Effective mass along ∇x from the ground state's density, in a hexagonal lattice with plane group p3

In the infinite continuum, H = −∇² + (∇²√ρ)/√ρ has ground state √ρ, where

ρ = 1 + 0.15 C₁ + 0.15 C₂
C₁ = sin 2x − sin 2y − sin(2x − 2y)
C₂ = cos(3x − y) + cos(2x − 3y) + cos(x + 2y)

The coordinates are the phases of the reciprocal basis vectors, in which ∇² = ∂x² + ∂x∂y + ∂y². For small k along ∇x the lowest band is φ|k|². Bound φ = m/m*, which is also a mean-field condensate's superfluid fraction at this density.

Bounds are rounded outwards (lower ones down, upper ones up). Percentages come from the printed numbers.

For periodic u, the state √ρ exp(iκ(x + u)) has energy κ²J, where J = ⟨ρ|∇(x + u)|²⟩ is a mean over the cell. The best u is exact to order κ², so φ = min J. Subdividing the cell proves 0.38 ≤ ρ ≤ 1.7, so φ ≥ 0.38. By Cauchy–Schwarz, any conserved current also gives a lower bound. A uniform one gives φ ≥ 1/⟨1/ρ⟩ ≥ 0.92. At fixed x, ρ averages to 1 + 0.15 sin 2x, so the best u(x) gives the harmonic mean of that, φ ≤ 0.989.

Any u has a residual r = ∇·ρ∇(x + u), and correcting it would lower J by exactly ⟨r (−∇·ρ∇)⁻¹ r⟩. Replacing ρ there by its extremes puts the minimum between J − R/0.38 and J − R/1.7, where R = ⟨r (−∇²)⁻¹ r⟩. These 35 waves are needed, with −∇²f = tf:

wave | t | mean square
f₁ = cos 2x | 4 | 1/2
f₂ = cos(2x − 2y) | 4 | 1/2
f₃ = cos 2y | 4 | 1/2
f₄ = sin(3x − y) | 7 | 1/2
f₅ = sin(2x − 3y) | 7 | 1/2
f₆ = sin(x + 2y) | 7 | 1/2
f₇ = cos x | 1 | 1/2
f₈ = cos(x − y) | 1 | 1/2
f₉ = cos y | 1 | 1/2
f₁₀ = cos(x + y) | 3 | 1/2
f₁₁ = cos(x − 2y) | 3 | 1/2
f₁₂ = sin 2x | 4 | 1/2
f₁₃ = sin(2x − 2y) | 4 | 1/2
f₁₄ = sin 2y | 4 | 1/2
f₁₅ = cos 3x | 9 | 1/2
f₁₆ = cos(3x − 3y) | 9 | 1/2
f₁₇ = cos 3y | 9 | 1/2
f₁₈ = sin(4x − 2y) | 12 | 1/2
f₁₉ = sin(2x + 2y) | 12 | 1/2
f₂₀ = sin(2x − 4y) | 12 | 1/2
f₂₁ = cos(4x − 3y) | 13 | 1/2
f₂₂ = cos(3x + y) | 13 | 1/2
f₂₃ = cos(x − 4y) | 13 | 1/2
f₂₄ = sin 4x | 16 | 1/2
f₂₅ = sin(4x − 4y) | 16 | 1/2
f₂₆ = cos(5x − 3y) | 19 | 1/2
f₂₇ = cos(3x + 2y) | 19 | 1/2
f₂₈ = cos(5x − y) | 21 | 1/2
f₂₉ = sin(5x − 4y) | 21 | 1/2
f₃₀ = sin(4x + y) | 21 | 1/2
f₃₁ = cos(4x − 5y) | 21 | 1/2
f₃₂ = cos(x + 4y) | 21 | 1/2
f₃₃ = sin(x − 5y) | 21 | 1/2
f₃₄ = sin(6x − 2y) | 28 | 1/2
f₃₅ = sin(2x + 4y) | 28 | 1/2

∇x·∇C₁ = 2 f₁ − f₂ − f₃ and ∇x·∇C₂ = −2.5 f₄ − 0.5 f₅ − 2 f₆. So u = 0 has r = 0.3 f₁ − 0.15 f₂ − 0.15 f₃ − 0.375 f₄ − 0.075 f₅ − 0.3 f₆ and R = 0.3²×(1/2)/4 + 0.15²×(1/2)/4 + 0.15²×(1/2)/4 + 0.375²×(1/2)/7 + 0.075²×(1/2)/7 + 0.3²×(1/2)/7 ≈ 0.03375, giving 0.911 ≤ φ ≤ 0.981, which gains nothing from below. Next vary u in f₁, f₂, f₄ and f₆.

−∇·(C₁∇f₁) = f₁₃ + f₁₄ − 3 f₁₈ − 3 f₁₉ + 4 f₂₄
−∇·(C₂∇f₁) = −(1/2) f₈ + (3/2) f₁₇ + (5/2) f₂₁ + 4 f₂₇ + (9/2) f₂₈
−∇·(C₁∇f₂) = −f₁₂ + f₁₄ + 3 f₁₈ + 3 f₂₀ − 4 f₂₅
−∇·(C₂∇f₂) = −(1/2) f₉ + (3/2) f₁₅ + (5/2) f₂₃ + 4 f₂₆ + (9/2) f₃₁
−∇·(C₁∇f₄) = f₈ − (3/2) f₁₀ − 3 f₁₆ + 4 f₂₂ + (11/2) f₂₆ − 6 f₂₈
−∇·(C₂∇f₄) = (7/4) f₅ + (7/4) f₆ + (21/4) f₂₉ + (21/4) f₃₀ + 7 f₃₄
−∇·(C₁∇f₆) = −f₇ + (3/2) f₁₁ + 3 f₁₅ − 4 f₂₃ − (11/2) f₂₇ + 6 f₃₂
−∇·(C₂∇f₆) = (7/4) f₄ − (7/4) f₅ + (21/4) f₃₀ − (21/4) f₃₃ + 7 f₃₅

With coefficients c₁, c₂, c₄ and c₆, J = 1 − 0.3 c₁ + 0.15 c₂ + 0.375 c₄ + 0.3 c₆ + 2 c₁² + 2 c₂² + 3.5 c₄² + 0.2625 c₄c₆ + 3.5 c₆². Near its minimum, u = 0.075 f₁ − 0.037 f₂ − 0.052 f₄ − 0.041 f₆ has J ≈ 0.97005 and
r = −0.002 f₂ − 0.15 f₃ − 0.0002375 f₄ − 0.0721125 f₅ + 0.00065 f₆ − 0.00615 f₇ + 0.013425 f₈ − 0.002775 f₉ − 0.0117 f₁₀ + 0.009225 f₁₁ − 0.00555 f₁₂ − 0.01125 f₁₃ − 0.0057 f₁₄ + 0.026775 f₁₅ − 0.0234 f₁₆ − 0.016875 f₁₇ + 0.0504 f₁₈ + 0.03375 f₁₉ + 0.01665 f₂₀ − 0.028125 f₂₁ + 0.0312 f₂₂ − 0.010725 f₂₃ − 0.045 f₂₄ − 0.0222 f₂₅ + 0.0651 f₂₆ − 0.078825 f₂₇ − 0.097425 f₂₈ + 0.04095 f₂₉ + 0.0732375 f₃₀ + 0.024975 f₃₁ + 0.0369 f₃₂ − 0.0322875 f₃₃ + 0.0546 f₃₄ + 0.04305 f₃₅.
Then R ≈ 0.00459 (its largest parts being 61% from f₃, 8.1% from f₅ and 4.9% from f₂₈), so 0.9579 ≤ φ ≤ 0.9674. The best u has the symmetry of ∇x·∇ρ, and all such waves up to a cutoff give:

symmetrized waves in u | J ≤ | φ ≥ | φ ≤ | width/(1 − φ) | time
30 with t ≤ 7 | 0.9667 | 0.9628 | 0.9659 | 8.9% | 0.7 ms
72 with t ≤ 19 | 0.9659 | 0.9640 | 0.9655 | 4.3% | 0.8 ms
162 with t ≤ 43 | 0.965137 | 0.965095 | 0.965128 | 0.095% | 2 ms
336 with t ≤ 91 | 0.96511935 | 0.96511856 | 0.96511917 | 0.0017% | 4 ms

So 1.03614147 ≤ m*/m ≤ 1.03614213. Second order in ρ − 1 gives 1 − 0.03375, which is provably too high, by about 3.2% of 1 − φ.

Changing the modulation gives:

ρ | second order | certified φ
1 + 0.075 C₁ + 0.075 C₂ | 0.9916 | [0.9915, 0.9916]
1 − 0.075 C₁ − 0.075 C₂ | 0.9916 | [0.9913, 0.9914]
1 + 0.15 C₂ | 0.9831 | [0.9834, 0.9835]
1 + 0.15 C₁ | 0.9831 | [0.9827, 0.9828]